Order of two Bloch levels at P in a body-centred cubic lattice with space group Im3̄m

A particle in the infinite continuum has H = −∇² + V, with

V = −3 C₁
C₁ = cos 2x cos y cos z + cyclic

Lengths are in units of a/2π and energies of (2πħ/a)²/2m, for a cube of side a. Reciprocal vectors G = (h, j, l) have integer entries with h + j + l even, and |G|² = h² + j² + l².

At Bloch vectors ±k, with k = (1/2, 1/2, 1/2), sector A is even under (x, y, z) → (y, x, z) and (x, −y, z), and odd under (x, y, −z). Sector B is even under (z, y, x) and (y, x, z), and odd under (−x, y, z). Bound their lowest levels, E_A and E_B, and Δ = E_B − E_A. “+ cyclic” adds the two images, under x → y → z → x, of all the terms before it in its sum.

Bounds are rounded outwards (lower ones down, upper ones up), and each term in a sum's upper bound is rounded up. Percentages, and bounds on Δ for this V, come from the printed numbers.

Term by term, V ≥ v = −(3×3) = −9.

Sector A has symmetrized waves of kinetic energy 0.75, 2.75, 2.75, …, of which twelve are needed.

function | kinetic energy t | mean square
f₁ = cos(x/2) cos(y/2) sin(z/2) | 0.75 | 1/8
f₂ = cos(3x/2) cos(y/2) sin(z/2) + cos(x/2) cos(3y/2) sin(z/2) | 2.75 | 1/4
f₃ = cos(x/2) cos(y/2) sin(3z/2) | 2.75 | 1/8
f₄ = cos(3x/2) cos(3y/2) sin(z/2) | 4.75 | 1/8
f₅ = cos(5x/2) cos(y/2) sin(z/2) + cos(x/2) cos(5y/2) sin(z/2) | 6.75 | 1/4
f₆ = cos(3x/2) cos(3y/2) sin(3z/2) | 6.75 | 1/8
f₇ = cos(x/2) cos(y/2) sin(5z/2) | 6.75 | 1/8
f₈ = cos(5x/2) cos(3y/2) sin(z/2) + cos(3x/2) cos(5y/2) sin(z/2) | 8.75 | 1/4
f₉ = cos(5x/2) cos(y/2) sin(3z/2) + cos(x/2) cos(5y/2) sin(3z/2) | 8.75 | 1/4
f₁₀ = cos(3x/2) cos(y/2) sin(5z/2) + cos(x/2) cos(3y/2) sin(5z/2) | 8.75 | 1/4
f₁₁ = cos(5x/2) cos(3y/2) sin(3z/2) + cos(3x/2) cos(5y/2) sin(3z/2) | 10.75 | 1/4
f₁₂ = cos(3x/2) cos(3y/2) sin(5z/2) | 10.75 | 1/8

C₁f₁ = −(1/8) f₂ − (1/8) f₃ − (1/4) f₄ − (1/8) f₅ + (1/8) f₆ + (1/8) f₇ − (1/8) f₈ + (1/8) f₉ + (1/8) f₁₀ + (1/8) f₁₁ + (1/8) f₁₂
Vf₁ = 0.375 f₂ + 0.375 f₃ + 0.75 f₄ + 0.375 f₅ − 0.375 f₆ − 0.375 f₇ + 0.375 f₈ − 0.375 f₉ − 0.375 f₁₀ − 0.375 f₁₁ − 0.375 f₁₂

So f₁ has energy θ = 0.75, and squared couplings (after normalization) w₂ = 0.375²×2 = 0.28125, w₃ = 0.375² = 0.140625, w₄ = 0.75² = 0.5625, w₅ = 0.375²×2 = 0.28125, w₆ = 0.375² = 0.140625, w₇ = 0.375² = 0.140625, w₈ = 0.375²×2 = 0.28125, w₉ = 0.375²×2 = 0.28125, w₁₀ = 0.375²×2 = 0.28125, w₁₁ = 0.375²×2 = 0.28125 and w₁₂ = 0.375² = 0.140625. Orthogonal to f₁, H ≥ t + v ≥ 2.75 − 9 = −6.25. By the Schur complement, any E below −6.25 with Σ w/(t + v − E) ≤ θ − E is a lower bound. At E = −6.32 the sum is 0.421875/0.07 + 0.5625/2.07 + 0.5625/4.07 + 0.84375/6.07 + 0.421875/8.07 ≤ 6.027 + 0.272 + 0.139 + 0.140 + 0.053 = 6.631, and θ − E = 7.07, so E_A ≥ −6.32. Temple's inequality gives nothing from f₁, since −6.25, the bound on the sector's second level, doesn't exceed θ. V averages 0.75 in f₂, so f₁ + u f₂ has energy (0.75 + 1.5 u + 7 u²)/(1 + 2 u²), and u = −0.13 gives E_A ≤ 0.66.

Sector B starts at t = 0.75, 2.75, 4.75, …, of which seven are needed.

function | t | mean square
g₁ = sin(x/2) sin(y/2) sin(z/2) | 0.75 | 1/8
g₂ = sin(3x/2) sin(y/2) sin(z/2) + cyclic | 2.75 | 3/8
g₃ = sin(3x/2) sin(3y/2) sin(z/2) + cyclic | 4.75 | 3/8
g₄ = sin(5x/2) sin(y/2) sin(z/2) + cyclic | 6.75 | 3/8
g₅ = sin(3x/2) sin(3y/2) sin(3z/2) | 6.75 | 1/8
g₆ = sin(5x/2) sin(3y/2) sin(z/2) + sin(5x/2) sin(y/2) sin(3z/2) + cyclic | 8.75 | 3/4
g₇ = sin(5x/2) sin(3y/2) sin(3z/2) + cyclic | 10.75 | 3/8

C₁g₁ = −(1/8) g₂ + (1/4) g₃ + (1/8) g₄ − (3/8) g₅ − (1/8) g₆ + (1/8) g₇
Vg₁ = 0.375 g₂ − 0.75 g₃ − 0.375 g₄ + 1.125 g₅ + 0.375 g₆ − 0.375 g₇

Here θ = 0.75, and w₂ = 0.375²×3 = 0.421875, w₃ = 0.75²×3 = 1.6875, w₄ = 0.375²×3 = 0.421875, w₅ = 1.125² = 1.265625, w₆ = 0.375²×6 = 0.84375 and w₇ = 0.375²×3 = 0.421875. E must stay below 2.75 − 9 = −6.25. At E = −6.33 the sum is 0.421875/0.08 + 1.6875/2.08 + 1.6875/4.08 + 0.84375/6.08 + 0.421875/8.08 ≤ 5.274 + 0.812 + 0.414 + 0.139 + 0.053 = 6.692, and θ − E = 7.08, so E_B ≥ −6.33. Temple fails, as −6.25 ≤ θ. V averages 0 in g₃, so g₁ + u g₃ has energy (0.75 − 4.5 u + 14.25 u²)/(1 + 3 u²), and u = 0.17 gives E_B ≤ 0.37.

So far −6.99 ≤ Δ ≤ 6.69, which leaves the order open. Now let P project on a sector's n functions of least kinetic energy, listed above or not. Ritz's upper bound ignores the rest. Schur's lower bound keeps the couplings to them, but lowers V to −9 among them. Aronszajn's lowers W = V + 9 ≥ 0 to WP(PWP)⁻¹PW, and also bounds the second level, which Temple's inequality needs.

sector | n | Ritz (upper) | Schur | Aronszajn | Temple | (upper − best lower)/splitting | time
A | 1 | 0.75 | −6.32 | −6.27 | no bound | 441% | 6 ms
A | 3 | 0.59 | −4.41 | −4.32 | no bound | 308% | 5 ms
A | 8 | 0.38 | −0.96 | −0.83 | no bound | 76% | 5 ms
A | 22 | 0.2634 | 0.2559 | 0.2560 | 0.2232 | 0.46% | 7 ms
A | 50 | 0.25945 | 0.25930 | 0.25930 | 0.25785 | 0.0094% | 12 ms
A | 112 | 0.25934547 | 0.25934473 | 0.25934474 | 0.25932975 | 4.6×10⁻⁵% | 33 ms
B | 1 | 0.75 | −6.33 | −6.27 | no bound | 441% | 5 ms
B | 3 | −0.27 | −3.48 | −2.97 | no bound | 170% | 5 ms
B | 7 | −1.09 | −1.58 | −1.49 | −2.36 | 25% | 5 ms
B | 16 | −1.314 | −1.340 | −1.338 | −1.473 | 1.5% | 6 ms
B | 39 | −1.33247 | −1.33261 | −1.33261 | −1.33436 | 0.0088% | 9 ms
B | 86 | −1.33258805 | −1.33258811 | −1.33258811 | −1.33258942 | 3.8×10⁻⁶% | 18 ms

Hence −1.59193358 ≤ Δ ≤ −1.59193279, and B is lower. Among all the levels at this k (uncertified), E_A is shared by bands 2 to 4 and E_B is band 1.

First-order perturbation theory gives Δ = 0, missing the splitting. Second order gives 0.75 − 0.421875/2 − 0.5625/4 − 0.5625/6 − 0.84375/8 − 0.421875/10 ≈ 0.157 for A, which is provably too low, by about 6.4% of |Δ|. For B it gives 0.75 − 0.421875/2 − 1.6875/4 − 1.6875/6 − 0.84375/8 − 0.421875/10 ≈ −0.312, which is provably too high, by about 64% of |Δ|.

With λV in place of V, the two unrounded second-order sums predict Δ ≈ −0.4688 λ².

λ | predicted | certified Δ
−1 | −0.469 | [−0.0199, −0.0198]
0.25 | −0.0293 | [−0.0473, −0.0472]
0.5 | −0.117 | [−0.286, −0.285]
1 | −0.469 | [−1.60, −1.59]
2 | −1.88 | [−5.64, −5.63]
4 | −7.50 | [−10.3, −10.2]